A moment hierarchy for spins 1 on a 12-site fragment of the body-centred cubic lattice

All 12 sites have spin s = 1. H = Σ J Sᵢ·Sⱼ over 20 bonds:
J = 1 on 1–4, 1–5, 1–6, 2–5, 2–6, 2–7, 2–8, 3–7, 3–8, 3–9, 4–10, 5–10, 5–11, 6–10, 6–11, 7–11, 7–12, 8–11, 8–12, 9–12
It has 531,441 states and 64 site symmetries. Enclose its ground-state energy E₀.

Bounds are rounded outwards (lower ones down, upper ones up). Gaps and percentages come from the printed bounds.

Luttinger–Tisza. As a matrix, J + diag(μ) ⪰ 0 for μ = 3 on {1,3,10,12}, 4 on {2,5,6,7,8,11} and 2 on {4,9}. Then H + ½Σ μSᵢ² is a sum of squares, and E₀ ≥ −½Σ μ s(s+1) = −½(4×3×2 + 6×4×2 + 2×2×2) ≥ −40.000. With s² instead, unentangled states have ⟨H⟩ ≥ −20.000.

Or split H into solvable pieces and their symmetry images, and add up the minima. S(A) sums the spins on the sites A:
  S(2,11)·S(5,6,7,8) ≥ −2×(4 + 1) = −10
  S(1,10)·S(4,5,6) ≥ −2×(3 + 1) = −8; likewise S(3,12)·S(7,8,9)
So E₀ ≥ −10 − 2×8 = −26. Luttinger–Tisza's optimum would make S(2,11)·S(5,6,7,8) ≈ −16.0, below its minimum.

From above, couple spins of sizes a and b to c (a ⊗ b → c), step by step. In a coupled state Sᵢ acts as gᵢS(A) (projection theorem), with g = 1 at first. Joining A to B adds the energy K times the product S(A)·S(B), where K = Σ J gᵢgⱼ over the bonds between them:
  Align S(1,10) to 2: g = 1/2.
  Align S(2,11) to 2: g = 1/2.
  Align S(3,12) to 2: g = 1/2.
  Align S(4,5,6) to 3: g = 1/3.
  Align S(7,8,9) to 3: g = 1/3.
  S(3,12) with S(7,8,9), 2 ⊗ 3 → 1: product (2 − 6 − 12)/2 = −8, K = 6×1×(1/3)×(1/2) = 1, energy −8; g scales by (6 − 8)/2 = −1 and 2.
  S(1,10) with S(4,5,6), 2 ⊗ 3 → 1: product (2 − 6 − 12)/2 = −8, K = 6×1×(1/3)×(1/2) = 1, energy −8; g scales by (6 − 8)/2 = −1 and 2.
  S(2,11) with S(3,7,8,9,12), 2 ⊗ 1 → 1: product (2 − 6 − 2)/2 = −3, K = 4×1×(1/2)×(2/3) = 4/3, energy −4; g scales by (6 − 3)/2 = 3/2 and −1/2.
  S(1,4,5,6,10) with S(2,3,7,8,9,11,12), 1 ⊗ 1 → 0: product (0 − 2 − 2)/2 = −2, K = 4×1×(2/3)×(3/4) = 2, energy −4.
So E₀ ≤ −2×8 − 2×4 = −24, with S = 0.

Matrix-product states of spin 0 keeping 10 and 30 multiplets (0.4 s) certify E₀ ≤ −25.0474 and −25.0474. From below, minimize ⟨H⟩ over moments that obey ⟨O†O⟩ ≥ 0 for O in a growing span of operators, and two commutator conditions that any ground state meets. Quadratics are Sᵢ·Sⱼ, Sᵢ×Sⱼ and the symmetric traceless tensors SᵢᵃSⱼᵇ (also with i = j). Gaps are relative to the best trial energy, −25.0474:
  the identity and the 12 spins, which is Luttinger–Tisza with the best μ (15 moments, <0.1 s): E₀ ≥ −40.000, gap 60%
  + quadratics on the 20 bonds (86 moments, <0.1 s): E₀ ≥ −25.452, gap 1.6%
  + quadratics on 41 pairs within distance 2 (192 moments, 0.1 s): E₀ ≥ −25.190, gap 0.57%
  + quadratics on all 66 pairs (261 moments, 0.2 s): E₀ ≥ −25.097, gap 0.20%
  + ⟨[H, Sᵢ·Sⱼ×Sₖ]⟩ = 0 (261 moments, 0.1 s): E₀ ≥ −25.094, gap 0.19%
  + ⟨[O†, [H, O]]⟩ ≥ 0 (261 moments, 0.7 s): E₀ ≥ −25.084, gap 0.15%
  + Sᵢ(Sⱼ·Sₖ) and Sᵢ·Sⱼ×Sₖ on connected sites (760 moments, 1 s): E₀ ≥ −25.0498, gap 0.0096%
So −2.08749 ≤ E₀/12 ≤ −2.08728. Entanglement gains at least −20 + 25.0474 = 5.0474, and the enclosure's width, 0.0024, is 0.048% of that.

The quadratics gain 14.903 in reaching −25.097. That bound falls to −26.139 (7% of the gain lost) without Sᵢ·Sⱼ, falls to −30.315 (35% of the gain lost) without Sᵢ×Sⱼ and barely changes without the tensors.

Uncertified mean ⟨Sᵢ·Sⱼ⟩ in the last relaxation (trial state in brackets), for 51 of the 66 pairs:
  distance 1: −1.433 (−1.433) on 4 pairs like 1–4, −1.225 (−1.225) on 8 pairs like 1–5, −1.189 (−1.189) on 8 pairs like 2–5
  distance 2: 0.873 (0.874) on 8 pairs like 1–2, 1.000 (1.000) on 2 pairs like 1–10, 1.000 (1.000) on 2–11, 0.946 (0.946) on 4 pairs like 4–5
  distance 3: −0.764 (−0.764) on 8 pairs like 1–7
  distance 4: 0.668 (0.668) on 4 pairs like 1–3
  distance 5: −0.672 (−0.671) on 4 pairs like 1–9
The pieces' gap of 3.8% arises as the trial state's unrounded correlations give S(2,11)·S(5,6,7,8) ≈ −9.51 against −10 and S(1,10)·S(4,5,6) ≈ −7.77 against −8.

With ⟨H⟩ at most the trial energy, quadratics and commutators certify that in any ground state ⟨Sᵢ·Sⱼ⟩, averaged over the 8 pairs like 2–5, is in [−1.198, −1.182], below the unentangled limit −1. Likewise S(S+1) ≤ 0.2, so the total spin is 0. As no loop is frustrated, Lieb–Mattis agrees.